A particle in a polyiamond of 35 triangles

·· ·· ·· ·· ▲A ·· ▲B ·· ·· ·· ·· ··
▼C ▲D ·· ▲E ▼F ▲G ▼H ▲I ▼J ▲K ·· ··
▲L ▼M ▲N ▼O ▲P ▼Q ▲R ▼S ▲T ▼U ▲V ··
·· ·· ▼W ▲X ▼Y ▲Z ▼a ▲b ▼c ▲d ▼e ▲f
·· ·· ·· ·· ·· ▼g ·· ▼h ·· ▼i ·· ··

These equilateral triangles of side 1 are joined along their common edges. Bound the lowest eigenvalue λ₁ of the continuum −∇² with hard walls. How much must be known about the higher levels?

Bounds are rounded outwards (lower ones down, upper ones up), and the tabulated levels μ are rounded down and Ritz values up. Gaps come from the printed bounds.

The area is 35√3/4, so Faber–Krahn gives λ₁ ≥ 1.198. Along the three lattice directions, chord lengths ℓ are at most (6, 4, 4) in Q, R and S; (5, 4, 4) in a; (4, 4, 4) in G, H and I. Each chord costs at least π²/ℓ², |∇ψ|² is 2/3 of the three squared derivatives' sum, and no triangle, listed or not, has a smaller Σ1/ℓ² than the first, so λ₁ ≥ (2π²/3)(1/36 + 1/16 + 1/16) ≥ 1.005.

Crouzeix–Raviart functions are linear on each triangle and match only at edge midpoints. Their lowest level μ obeys μu = 16u − 4s, where s sums u over the other edges of an edge's two triangles. By Collatz–Wielandt, the largest s/u for any positive u on the 41 inner edges bounds μ from below:

edge | u | s | s/u ≤
AF | 22 | 29 + 49 = 78 | 3.546
BH | 30 | 56 + 52 = 108 | 3.600
CD | 3 | 9 | 3.000
DM | 9 | 3 + 8 + 20 = 31 | 3.445
EF | 29 | 22 + 33 + 49 = 104 | 3.587
EO | 33 | 29 + 35 + 55 = 119 | 3.607
FG | 49 | 22 + 29 + 56 + 72 = 179 | 3.654
GH | 56 | 30 + 49 + 72 + 52 = 203 | 3.625
GQ | 72 | 49 + 56 + 74 + 84 = 263 | 3.653
HI | 52 | 30 + 56 + 37 + 66 = 189 | 3.635
IJ | 37 | 52 + 66 + 17 = 135 | 3.649
IS | 66 | 52 + 37 + 82 + 70 = 241 | 3.652
JK | 17 | 37 + 25 = 62 | 3.648
KU | 25 | 17 + 49 + 25 = 91 | 3.640
LM | 8 | 9 + 20 = 29 | 3.625
MN | 20 | 9 + 8 + 35 + 20 = 72 | 3.600
NO | 35 | 33 + 20 + 20 + 55 = 128 | 3.658
NW | 20 | 20 + 35 + 16 = 71 | 3.550
OP | 55 | 33 + 35 + 74 + 59 = 201 | 3.655
PQ | 74 | 72 + 55 + 59 + 84 = 270 | 3.649
PY | 59 | 55 + 74 + 35 + 51 = 215 | 3.645
QR | 84 | 72 + 74 + 82 + 79 = 307 | 3.655
RS | 82 | 66 + 84 + 79 + 70 = 299 | 3.647
Ra | 79 | 84 + 82 + 61 + 62 = 289 | 3.659
ST | 70 | 66 + 82 + 49 + 59 = 256 | 3.658
TU | 49 | 25 + 70 + 59 + 25 = 179 | 3.654
Tc | 59 | 70 + 49 + 54 + 43 = 216 | 3.662
UV | 25 | 25 + 49 + 17 = 91 | 3.640
Ve | 17 | 25 + 25 + 12 = 62 | 3.648
WX | 16 | 20 + 35 = 55 | 3.438
XY | 35 | 59 + 16 + 51 = 126 | 3.600
YZ | 51 | 59 + 35 + 61 + 31 = 186 | 3.648
Za | 61 | 79 + 51 + 31 + 62 = 223 | 3.656
Zg | 31 | 51 + 61 = 112 | 3.613
ab | 62 | 79 + 61 + 54 + 32 = 226 | 3.646
bc | 54 | 59 + 62 + 32 + 43 = 196 | 3.630
bh | 32 | 62 + 54 = 116 | 3.625
cd | 43 | 59 + 54 + 25 + 19 = 157 | 3.652
de | 25 | 17 + 43 + 19 + 12 = 91 | 3.640
di | 19 | 43 + 25 = 68 | 3.579
ef | 12 | 17 + 25 = 42 | 3.500

So μ ≥ 16 − 4×216/59 = 80/59, from Tc. Liu's bound 1/λ₁ ≤ 1/μ + (0.1893h)² allows for what such functions miss on triangles of side h. With h = 1 it gives λ₁ ≥ 1.293. From above, take a continuous piecewise linear ψ with these values on the lattice with h = 1/2, where dots lie on the wall:

                     ·       ·
                   ·   ·   ·   ·
 ·   ·   ·       ·   3   ·   4   ·   ·   ·
   ·   0   ·   ·   6   9  11  11   8   5   ·
     ·   1   ·   7  13  17  18  16  12   7   ·
   ·   0   2   6  12  17  20  20  17  12   6   ·
 ·   ·   ·   4   9  14  17  18  17  14   9   4   ·
           ·   4   7  10  11  11  10   7   5   2   ·
             ·   ·   ·   4   ·   4   ·   2   ·   ·   ·
                       ·   ·   ·   ·   ·   ·
                         ·       ·       ·

With Σψ² = 5605 and Σψψ′ = 14914 over neighbouring pairs, λ₁ ≤ 32(16815 − 14914)/(16815 + 14914) ≤ 1.918. On finer meshes, the same two methods give:

h | edges | μ | lower | upper | gap/upper | time
1/2 | 187 | 1.613 | 1.590 | 1.908 | 17% | 10 ms
1/4 | 794 | 1.689 | 1.682 | 1.801 | 6.6% | 20 ms
1/8 | 3268 | 1.719 | 1.717 | 1.764 | 2.7% | 50 ms
1/16 | 13256 | 1.7317 | 1.731 | 1.750 | 1.1% | 0.6 s (also bounding λ₂ to λ₅)

The finest mesh also proves λ₂ ≥ ρ = 3.31. For a normalized trial state u of energy Λ < ρ and a field σ with div σ = −Λu, let η² = ∫|σ − ∇u|². Lehmann–Goerisch gives 1/λ₁ ≤ 1/Λ + ρη²/(Λ²(ρ − Λ)).

degree | triangles | η² | lower | upper Λ | gap/upper | time
2 | 140 | 0.035 | 1.693 | 1.765 | 4.1% | 20 ms
4 | 140 | 0.0089 | 1.727 | 1.746 | 1.1% | 20 ms
2 | 312, graded | 0.0047 | 1.7346 | 1.74454 | 0.57% | 20 ms
4 | 484, graded | 4.14×10⁻⁵ | 1.740381 | 1.740469 | 0.0051% | 60 ms

Keep degree 4 without grading, whose lowest Ritz values are 1.746, 3.335, 5.175 and 5.789. With n states, ρ must bound level n + 1 and exceed the n-th of these.

n | source of ρ | ρ | λ₁ ≥ | gap/1.746
1 | two equal discs (Krahn–Szegő) | 2.39 | 1.713 | 1.9%
1 | h = 1/2 | 3.06 | 1.725 | 1.2%
1 | h = 1/4 | 3.23 | 1.726 | 1.1%
1 | h = 1/16 | 3.31 | 1.727 | 1.1%
2 | h = 1/16 | 5.13 | 1.732 | 0.80%
4 | h = 1/16 | 7.09 | 1.734 | 0.69%